Two-photon Rabi model: which of two sectors lies lower

A doublet (σz = ±1, σ₊ = σ₋† = |↑⟩⟨↓|) couples to an untruncated oscillator a. In units of a's quantum,
H = a†a + 2.5σz + 0.3(a² + a†²)(σ₊ + σ₋).
E₁ is the lowest energy among the states that H connects to |0,↓⟩ (no quanta), and E₂ the same for |1,↓⟩. Enclose E₂ − E₁.

Bounds are rounded outwards (lower ones down, upper ones up), and pivots are rounded down. Gaps come from the printed numbers.

First sector. a²σ₊ annihilates |0,↓⟩, and a†²σ₊ and a†²σ₋ alternately generate |0,↓⟩, |2,↑⟩, |4,↓⟩, |6,↑⟩, |8,↓⟩, …. In this chain d(n) = ⟨n|H|n⟩ and β(n) = ⟨n−1|H|n⟩², counting sites from 0.
|4j,↓⟩: d(2j) = 4j − 2.5, β(2j) = 0.09(4j)(4j−1).
|4j+2,↑⟩: d(2j+1) = (4j+2) + 2.5 = 4j + 4.5, β(2j+1) = 0.09(4j+2)(4j+1).
Thus d = −2.5, 4.5, 1.5, 8.5, 5.5, 12.5, 9.5, 16.5, … and β = 0, 0.18, 1.08, 2.7, 5.04, 8.1, 11.88, 16.38, ….

Second sector. a²σ₊ annihilates |1,↓⟩, and a†²σ₊ and a†²σ₋ alternately generate |1,↓⟩, |3,↑⟩, |5,↓⟩, |7,↑⟩, |9,↓⟩, ….
|4j+1,↓⟩: d(2j) = (4j+1) − 2.5 = 4j − 1.5, β(2j) = 0.09(4j+1)(4j).
|4j+3,↑⟩: d(2j+1) = (4j+3) + 2.5 = 4j + 5.5, β(2j+1) = 0.09(4j+3)(4j+2).
Thus d = −1.5, 5.5, 2.5, 9.5, 6.5, 13.5, 10.5, 17.5, … and β = 0, 0.54, 1.8, 3.78, 6.48, 9.9, 14.04, 18.9, ….

In the first sector, ψ = (50, −3, 1) has Σψ² = 2510 and Σdψ² = −6250 + 40.5 + 1.5 = −6208, and the links subtract 2(150√0.18 + 3√1.08) ≥ 133.5, so ⟨H⟩ ≤ (−6208 − 133.5)/2510 ≤ −2.526. For any weight q > 0, a link can lower the energy by at most qψ(n)² + (β/q)ψ(n−1)², by a completed square. So H ≥ diag R, with R(n) = d(n) − q(n) − β(n+1)/q(n+1) and q(0) = 0. In the second sector, q(2j) = 0.625(4j+1) and q(2j+1) = 0.625(4j+3) give, for n ≥ 1,
R(2j) = 4j − 1.5 − 0.625(4j+1) − 0.144(4j+2) = 0.924j − 2.413,
R(2j+1) = 4j + 5.5 − 0.625(4j+3) − 0.144(4j+4) = 0.924j + 3.049.
Beyond site 3, R(n) ≥ R(4) = −0.565 ≥ x = −1.583, so there the pivots of H − x, eliminated inwards by p(n) = d(n) − x − β(n+1)/p(n+1), are at least q(n). From q(4) = 5.625, rounding down:
p(3): 11.083 − 6.48/5.625 → 9.931
p(2): 4.083 − 3.78/9.931 → 3.702
p(1): 7.083 − 1.8/3.702 → 6.596
p(0): 0.083 − 0.54/6.596 → 0.001
All are positive, so E₂ ≥ −1.583 > −2.526 ≥ E₁.

Conversely, for E₂, ψ = (50, −6, 2) has Σψ² = 2540 and Σdψ² = −3750 + 198 + 10 = −3542, and the links subtract 2(300√0.54 + 12√1.8) ≥ 473.1, so ⟨H⟩ ≤ (−3542 − 473.1)/2540 ≤ −1.58. For E₁, q(2j) = 0.8(4j) and q(2j+1) = 0.8(4j+2) give
R(2j) = 4j − 2.5 − 0.8(4j) − 0.1125(4j+1) = 0.35j − 2.6125,
R(2j+1) = 4j + 4.5 − 0.8(4j+2) − 0.1125(4j+3) = 0.35j + 2.5625.
Beyond site 3, R(n) ≥ R(4) = −1.9125 ≥ x = −2.528, and from q(4) = 6.4:
p(3): 11.028 − 5.04/6.4 → 10.24
p(2): 4.028 − 2.7/10.24 → 3.764
p(1): 7.028 − 1.08/3.764 → 6.741
p(0): 0.028 − 0.18/6.741 → 0.001
Hence 0.943 ≤ E₂ − E₁ ≤ −1.58 + 2.528 = 0.948.

With more digits, and the two gaps' sum relative to the splitting of about 0.945:
last site kept | E₁ | E₂ | both gaps/splitting | decided | time
1 | [−2.5270, −2.5256] | [−1.5830, −1.5763] | 0.0086 | yes | 7 ms
2 | [−2.52681, −2.52663] | [−1.5828, −1.5813] | 0.0018 | yes | 8 ms
3 | [−2.5267075, −2.5267017] | [−1.581874, −1.581810] | 7.4e-5 | yes | 7 ms
So 0.944827 ≤ E₂ − E₁ ≤ 0.944898 from the last row, against 1 without the coupling. The last row's upper states have ⟨a†a⟩ ≈ 0.00912 and ⟨σz⟩ ≈ −0.992, against ⟨a†a⟩ ≈ 1.03 and ⟨σz⟩ ≈ −0.975 (uncertified).

With the couplings scaled by λ:
λ | E₂ − E₁
0.25 | [0.996, 0.997]
0.5 | [0.986, 0.987]
0.75 | [0.969, 0.970]
1 | [0.944, 0.945]
1.25 | [0.909, 0.910]
1.5 | [0.859, 0.860]